Band bottom of a hexagonal array of antidots with plane group p6mm

A particle in the infinite continuum has H = −∇²/(4π²) + V. The cell is spanned by two unit vectors 120° apart. With centres in fractional coordinates, V = 0.6 in discs of radius 0.19 centred at (0, 1/2), (1/2, 0) and (1/2, 1/2); and V = 0 elsewhere. Bound its least energy E₀.

Bounds are rounded outwards (lower ones down, upper ones up), and each term in a sum's upper bound is rounded up. Percentage widths come from the printed numbers.

The discs fill f = 3×π×0.19²/(√3/2) ≈ 0.39287 of the cell. So ⟨V⟩ ≈ 0.23572, its variance is σ² ≈ 0.08587, and 0 ≤ E₀ ≤ 0.2358. Wave vectors are listed in the reciprocal basis, so exp(2πi G·r) is periodic for integers G = (h, j), and |G|² = (4/3)[h² + hj + j²]. The ground state is periodic, and every wave but the constant has kinetic energy t = |G|² ≥ 4/3. Temple's bound is ⟨V⟩ − σ²/(4/3 − ⟨V⟩) ≥ 0.1574. Capping all those t at 4/3 lowers H to 4/3 + V minus 4/3 times the projector on the constant. So E is a lower bound if 4/3 + V − E is positive, with harmonic mean at least 4/3. At E = 0.1791 that mean is 1/(0.39287/(4/3 + 0.4209) + 0.60713/(4/3 − 0.1791)) ≈ 1.33341.

The Fourier coefficients are V(G) = V f F S, where F = 2J₁(x)/x at x = 2π|G| × radius, and S is the mean of exp(−2πi G·r) over the centres. Let w sum |V(G)|² over a set of equivalent G, so that by Parseval the w total σ². Off the constant, H ≥ t, so by the Schur complement any E below 4/3 with Σ w/(t − E) ≤ ⟨V⟩ − E is a lower bound. Try E = 0.2064, with F and w calculated from unrounded values:

G | count | t | x | F | S | w | w/(t − 0.2064) ≤
(1, 0) | 6 | 4/3 | 1.38 | 0.781 | −0.333 | 0.02257 | 0.02003
(1, 1) | 6 | 4 | 2.39 | 0.438 | −0.333 | 0.007104 | 0.00188
(2, 0) | 6 | 16/3 | 2.76 | 0.307 | 1 | 0.03150 | 0.00615
(2, 1) | 12 | 28/3 | 3.65 | 0.042 | −0.333 | 0.000128 | 0.00002
(3, 0) | 6 | 12 | 4.14 | −0.056 | −0.333 | 0.000117 | 0.00001
(2, 2) | 6 | 16 | 4.78 | −0.123 | 1 | 0.005054 | 0.00033
(3, 1) | 12 | 52/3 | 4.97 | −0.130 | −0.333 | 0.00126 | 0.00008
(4, 0) | 6 | 64/3 | 5.51 | −0.124 | 1 | 0.005089 | 0.00025

The remaining 0.0130, or 15% of σ², has t ≥ 76/3 and adds at most 0.00052. The total, 0.02927, is under ⟨V⟩ − E ≥ 0.02932, so E₀ ≥ 0.2064, which beats 0.1791.

Now keep all waves below t = Λ, and write [g] for a function's matrix in them. Schur's bound subtracts ([V²] − [V]²)/(Λ − E) from [V]. Capping the kinetic energy at Λ replaces [V] by [1/(Λ + V − E)]⁻¹ − Λ + E, since a positive g is at least [1/g]⁻¹. Either way, E is a lower bound if t plus that matrix has no eigenvalue below E.

waves | Λ | Ritz (upper) | Schur | capped | width/(⟨V⟩ − E₀) | time
1 | 4/3 | 0.236 | 0.162 | 0.179 | 225% | 4 ms
7 | 4 | 0.218 | 0.203 | 0.204 | 55% | 5 ms
19 | 28/3 | 0.2111 | 0.2085 | 0.2087 | 9.5% | 5 ms
73 | 28 | 0.21047 | 0.21005 | 0.21006 | 1.6% | 13 ms
199 | 76 | 0.21040 | 0.21028 | 0.21028 | 0.47% | 59 ms
595 | 676/3 | 0.210365 | 0.210344 | 0.210344 | 0.083% | 0.7 s

So 0.210344 ≤ E₀ ≤ 0.210365. From 73 waves on, the width falls about as Λ^−1.4. The Ritz state has kinetic energy 0.025, and 31% of its weight in the discs, which fill 39%.

Second-order perturbation theory has Σw/t ≈ 0.01693 + 0.00178 + 0.00591 + 0.00001 + 0.00001 + 0.00032 + 0.00007 + 0.00024, plus at most 0.00052. Its energy, in [0.2099, 0.2105], isn't placed on either side of E₀ by these bounds.

At other strengths:

V scaled by | ⟨V⟩ | capped, one wave | E₀ from 199 waves
−1 | −0.2357 | −0.3033 | [−0.26078, −0.26064]
0.25 | 0.0589 | 0.0550 | [0.05733, 0.05735]
1 | 0.2357 | 0.1791 | [0.21028, 0.21040]
4 | 0.9429 | 0.3742 | [0.5816, 0.5827]